Enclosing the natural occupation numbers of triplet TiH⁺

TiH⁺ has a bond of 1.70 Å, with z pointing from Ti to H. Ĥ is the Coulomb Hamiltonian of 4 electrons (18 more are frozen) in 7 orbitals: 6σ² 1δ¹ 3π¹ of Hartree–Fock (ROHF) in def2-TZVP, and the 4 virtual combinations closest to the MINAO space. Its rounded integrals define a finite-basis problem, not the continuum one. Energies are in mEh, with totals counted from E(ROHF) = −848.724 Eh. The spin-averaged Fock levels are 6σ −587 (69% on H), 1δ −317/−40, 3π −307/−53, 7σ −173 (94% on Ti) and 8σ 25 (78% on Ti). Percentages are uncertified weights of orbitals on atoms and, below, of vectors in excitations i → a of the ROHF determinant (only the largest are listed).

ψ is the lowest of 55 ³B₂ states (in C₂v), and n₁ ≥ … ≥ n₇ are the eigenvalues of its spin-summed one-electron density matrix. Given sharp floors L under its energy and β under the next level, bound them from the energies E and occupations of trial states φ: Ritz vectors in the Hartree–Fock determinant's Krylov spaces. Bounds are rounded outwards. Widths are taken from the printed bounds; other table entries, intermediate steps and diagnostics use unrounded values.

As an exception, sums of occupations come from their rounded bounds. The margin (±) from Weyl's inequality is rounded up.

The second ³B₂ level (62% other fillings of 1δ¹ 3π¹), rounded down, is β = −1. A verified Cholesky factorization of Ĥ − β plus a rank-one term proves that only ψ lies below it (this step needs the whole matrix, and is not timed below). A converged Temple bound gives L ≈ −16.899. By Eckart, the angle between φ and ψ has sin²θ ≤ (E − L)/(β − L). Half of any orbital's occupation is a probability, sin²α, and no measurement separates two states by more than their angle, so α moves by at most θ. By min–max this holds for each n_k.

Krylov 8 lies 0.58106 above L, so θ ≤ arcsin √(0.58106/15.899) ≈ 0.1924. Its n₄ = 0.1024 has α = 0.2283, so ψ's lies between 2 sin²(0.2283 − θ) and 2 sin²(0.2283 + θ), in [0.002, 0.334]. Its n₁ = 1.9708 has α = 1.4496, so ψ's lies between 2 sin²(1.4496 − θ) and 2, in [1.809, 2]. Weyl's inequality with the trace distance gives only n₄ = 0.1024 ± 0.383, which does not even prove it positive. The last column divides by the uncertified true n₄ = 0.164.
φ | dimension | ms to find φ | E − L | θ ≤ | true θ (uncertified) | n₁ of φ | of ψ | n₄ of φ | of ψ | width/n₄
ROHF | 1 | <0.1 | 16.9 | no bound | – | – | – | – | – | –
Krylov 2 | 2 | 0.4 | 7.04 | 0.728 | 0.40 | 1.9765 | [0.897, 2] | 0.0225 | [0, 1.098] | 6.7
Krylov 4 | 4 | 0.6 | 2.67 | 0.423 | 0.30 | 1.9665 | [1.450, 2] | 0.0442 | [0, 0.585] | 3.6
Krylov 6 | 6 | 0.7 | 0.976 | 0.251 | 0.23 | 1.9696 | [1.732, 2] | 0.0853 | [0, 0.392] | 2.4
Krylov 8 | 8 | 0.8 | 0.581 | 0.193 | 0.17 | 1.9708 | [1.809, 2] | 0.1024 | [0.002, 0.334] | 2.0
Krylov 12 | 12 | 1 | 0.0132 | 0.0289 | 0.0084 | 1.9698 | [1.954, 1.983] | 0.1615 | [0.131, 0.195] | 0.39

With Krylov 12's θ ≤ 0.0289:
occupation | φ's natural orbital | in φ | α | in ψ
n₁ | 100% 6σ | 1.9698 | 1.4477 | [1.954, 1.983]
n₂ | 100% 3π | 0.8394 | 0.7048 | [0.782, 0.897]
n₃ | 100% 1δ | 0.8394 | 0.7047 | [0.782, 0.897]
n₄ | 92% 1δ | 0.1615 | 0.2881 | [0.131, 0.195]
n₅ | 100% 3π | 0.1608 | 0.2875 | [0.130, 0.194]
n₆ | 79% 8σ | 0.0270 | 0.1165 | [0.015, 0.042]
n₇ | 72% 7σ | 0.0020 | 0.0319 | [0, 0.0074]

The weak occupations, from n₄ on, add up to [0.27, 0.44], while 4 less the others gives [0.22, 0.49]. Between 0.02 and 1.98, a common rule for choosing active orbitals, lie n₂ to n₅, and n₁ and n₆ remain undecided. Lowering L by 0.1 would widen n₄ to [0.082, 0.265], by 1 to [0.003, 0.521] and by 10 to [0, 1.341].

Varying Ti–H, with new orbitals, Krylov 12 gives:
Ti–H | E − L | β − L | θ ≤ | n₁ of φ | of ψ | n₄ of φ | of ψ
1.50 Å | 0.00978 | 15 | 0.0253 | 1.9729 (6σ) | [1.959, 1.984] | 0.2093 (1δ) | [0.179, 0.242]
1.70 Å | 0.0132 | 16 | 0.0289 | 1.9698 (6σ) | [1.954, 1.983] | 0.1615 (1δ) | [0.131, 0.195]
1.90 Å | 0.0148 | 17 | 0.0295 | 1.9603 (6σ) | [1.942, 1.976] | 0.1324 (1δ) | [0.104, 0.164]
2.00 Å | 0.0162 | 17 | 0.0307 | 1.9525 (6σ) | [1.931, 1.970] | 0.1230 (1δ) | [0.095, 0.155]